Mean-field theory and entanglement in the transverse-field Ising model on a graph of five sites and five bonds

Each site has a spin ½ with Pauli matrices X, Y, Z, and a string is a product of these. Is the lowest energy of a product of single-site states also a lower bound on the lowest eigenvalue E₀?
  (a) H = 2Z₁Z₂ − 2Z₂Z₃ − 2Z₂Z₄ − 2Z₃Z₄ + 2Z₄Z₅ − 5X₁ − 5X₂ − 5X₃ − 5X₄ − 5X₅
  (b) H = −2Z₁Z₂ + Z₂Z₃ − Z₂Z₄ + Z₃Z₄ − 2Z₄Z₅ − 4X₁ − 2X₂ − 4X₃ − 2X₄ − 4X₅

Bounds are rounded outwards (lower ones down, upper ones up). Percentages come from the rounded numbers as printed.

(a) Such a product, with Bloch vectors (xᵢ, yᵢ, zᵢ), has the energy E = 2z₁z₂ − 2z₂z₃ − 2z₂z₄ − 2z₃z₄ + 2z₄z₅ − 5x₁ − 5x₂ − 5x₃ − 5x₄ − 5x₅. Each vector has length at most 1, so with one Lagrange multiplier for each site,
  L = 5(x₁² + z₁²) + 5(x₂² + z₂²) + 5(x₃² + z₃²) + 5(x₄² + z₄²) + 5(x₅² + z₅²) ≤ 25,
and completing the squares gives
  2E + L + 25 = 5(x₁ − 1)² + 5(x₂ − 1)² + 5(x₃ − 1)² + 5(x₄ − 1)² + 5(x₅ − 1)² + (1/5)(5z₁ + 2z₂)² + (1/5)(2z₄ + 5z₅)² + (1/5)(−2z₂ + 5z₃ − 2z₄)² + (1/85)(17z₂ − 14z₄)² + (93/85)z₄².
So every product of single-site states, and every mixture of them, has E ≥ −(25 + 25)/2 = −25.

Now allow entanglement, and take these blocks side by side (unnormalized, with Z = 1 on ↑):
  |↑⟩ + |↓⟩ on site 1, with ⟨X₁⟩ = 1, ⟨Z₁⟩ = 0
  3|↑↑↑⟩ + 2|↑↑↓⟩ + 2|↑↓↑⟩ + 2|↑↓↓⟩ + 2|↓↑↑⟩ + 2|↓↑↓⟩ + 2|↓↓↑⟩ + 3|↓↓↓⟩ on sites 2, 3 and 4, with ⟨X₂⟩ = ⟨X₃⟩ = ⟨X₄⟩ = 20/21, ⟨Z₂⟩ = ⟨Z₄⟩ = 0, ⟨Z₂Z₃⟩ = ⟨Z₂Z₄⟩ = ⟨Z₃Z₄⟩ = 5/21
  |↑⟩ + |↓⟩ on site 5, with ⟨X₅⟩ = 1, ⟨Z₅⟩ = 0
A term's mean is the product of its parts' means in the blocks. This gives ⟨H⟩ = −2·(5/21) − 2·(5/21) − 2·(5/21) − 5 − 5·(20/21) − 5·(20/21) − 5·(20/21) − 5 = −180/7 ≤ −25.7142. That is 2.9% deeper than the bound on products. So mean-field theory gives no lower bound, and every ground state is entangled.

On any set of mutually anticommuting strings P, Σ⟨P⟩² ≤ 1, because the operator Σ⟨P⟩P has the mean Σ⟨P⟩² and squares to that same number. These inequalities can be added with weights. The weighted sets
  1 × {Z₁Z₂, X₁}
  1 × {Z₂Z₃, X₂}
  1 × {Z₂Z₄, X₄}
  1 × {Z₃Z₄, X₃}
  1 × {Z₄Z₅, X₅}
add up to ⟨Z₁Z₂⟩² + ⟨Z₂Z₃⟩² + ⟨Z₂Z₄⟩² + ⟨Z₃Z₄⟩² + ⟨Z₄Z₅⟩² + ⟨X₁⟩² + ⟨X₂⟩² + ⟨X₃⟩² + ⟨X₄⟩² + ⟨X₅⟩² ≤ 5. By Cauchy–Schwarz, with each squared coupling divided by its coefficient in that sum,
  ⟨H⟩² ≤ 5·(4 + 4 + 4 + 4 + 4 + 25 + 25 + 25 + 25 + 25) = 725,
so all states have ⟨H⟩ ≥ −5√29 ≥ −26.9259.

Hence −26.9259 ≤ E₀ ≤ −25.7142, a gap of 4.7% of the trial energy's depth below the spectrum's mean (at 0). Numerically (uncertified) E₀ ≈ −26.1367, so the lower bound has 65% of the slack.

(b) Here E = −2z₁z₂ + z₂z₃ − z₂z₄ + z₃z₄ − 2z₄z₅ − 4x₁ − 2x₂ − 4x₃ − 2x₄ − 4x₅. With
  L = (9/2)(x₁² + z₁²) + (5/2)(x₂² + z₂²) + (9/2)(x₃² + z₃²) + (5/2)(x₄² + z₄²) + (9/2)(x₅² + z₅²) ≤ 37/2,
we have
  2E + L + 208/15 = (1/10)(5x₂ − 4)² + (1/10)(5x₄ − 4)² + (1/18)(9x₁ − 8)² + (1/18)(9x₃ − 8)² + (1/18)(9x₅ − 8)² + (1/18)(9z₁ − 4z₂)² + (1/18)(−4z₄ + 9z₅)² + (1/18)(2z₂ + 9z₃ + 2z₄)² + (1/450)(25z₂ − 22z₄)² + (47/150)z₄².
So every product of single-site states has E ≥ −(37/2 + 208/15)/2 = −971/60 ≥ −16.1834.

Now allow entanglement, and take these blocks side by side:
  6|↑↑↑⟩ + 7|↑↑↓⟩ + 5|↑↓↑⟩ + 4|↑↓↓⟩ + 4|↓↑↑⟩ + 5|↓↑↓⟩ + 7|↓↓↑⟩ + 6|↓↓↓⟩ on sites 1, 2 and 3, with ⟨X₁⟩ = 59/63, ⟨X₂⟩ = 58/63, ⟨Z₂⟩ = ⟨Z₃⟩ = 0, ⟨X₃⟩ = 62/63, ⟨Z₁Z₂⟩ = 22/63, ⟨Z₂Z₃⟩ = −11/63
  4|↑↑⟩ + 3|↑↓⟩ + 3|↓↑⟩ + 4|↓↓⟩ on sites 4 and 5, with ⟨X₄⟩ = ⟨X₅⟩ = 24/25, ⟨Z₄⟩ = 0, ⟨Z₄Z₅⟩ = 7/25
This gives ⟨H⟩ = −2·(22/63) − 11/63 − 2·(7/25) − 4·(59/63) − 2·(58/63) − 4·(62/63) − 2·(24/25) − 4·(24/25) ≤ −16.7168. That is 3.3% deeper than the bound on products, so the ground state is entangled.

The weighted sets
  6 × {Z₁Z₂, X₁}
  1 × {Z₁Z₂, X₂}
  1 × {Z₂Z₃, X₂}
  3 × {Z₂Z₃, X₃}
  1 × {Z₂Z₄, X₂}
  2 × {Z₂Z₄, X₄}
  3 × {Z₃Z₄, X₃}
  1 × {Z₄Z₅, X₄}
  6 × {Z₄Z₅, X₅}
add up to 7⟨Z₁Z₂⟩² + 4⟨Z₂Z₃⟩² + 3⟨Z₂Z₄⟩² + 3⟨Z₃Z₄⟩² + 7⟨Z₄Z₅⟩² + 6⟨X₁⟩² + 3⟨X₂⟩² + 6⟨X₃⟩² + 3⟨X₄⟩² + 6⟨X₅⟩² ≤ 24. By Cauchy–Schwarz,
  ⟨H⟩² ≤ 24·(4/7 + 1/4 + 1/3 + 1/3 + 4/7 + 16/6 + 4/3 + 16/6 + 4/3 + 16/6) = 2138/7,
so all states have ⟨H⟩ ≥ −17.4766.

Hence −17.4766 ≤ E₀ ≤ −16.7168, a gap of 4.5% of the trial energy's depth below the spectrum's mean (at 0). Numerically E₀ ≈ −17.0157, so the lower bound has 61% of the slack.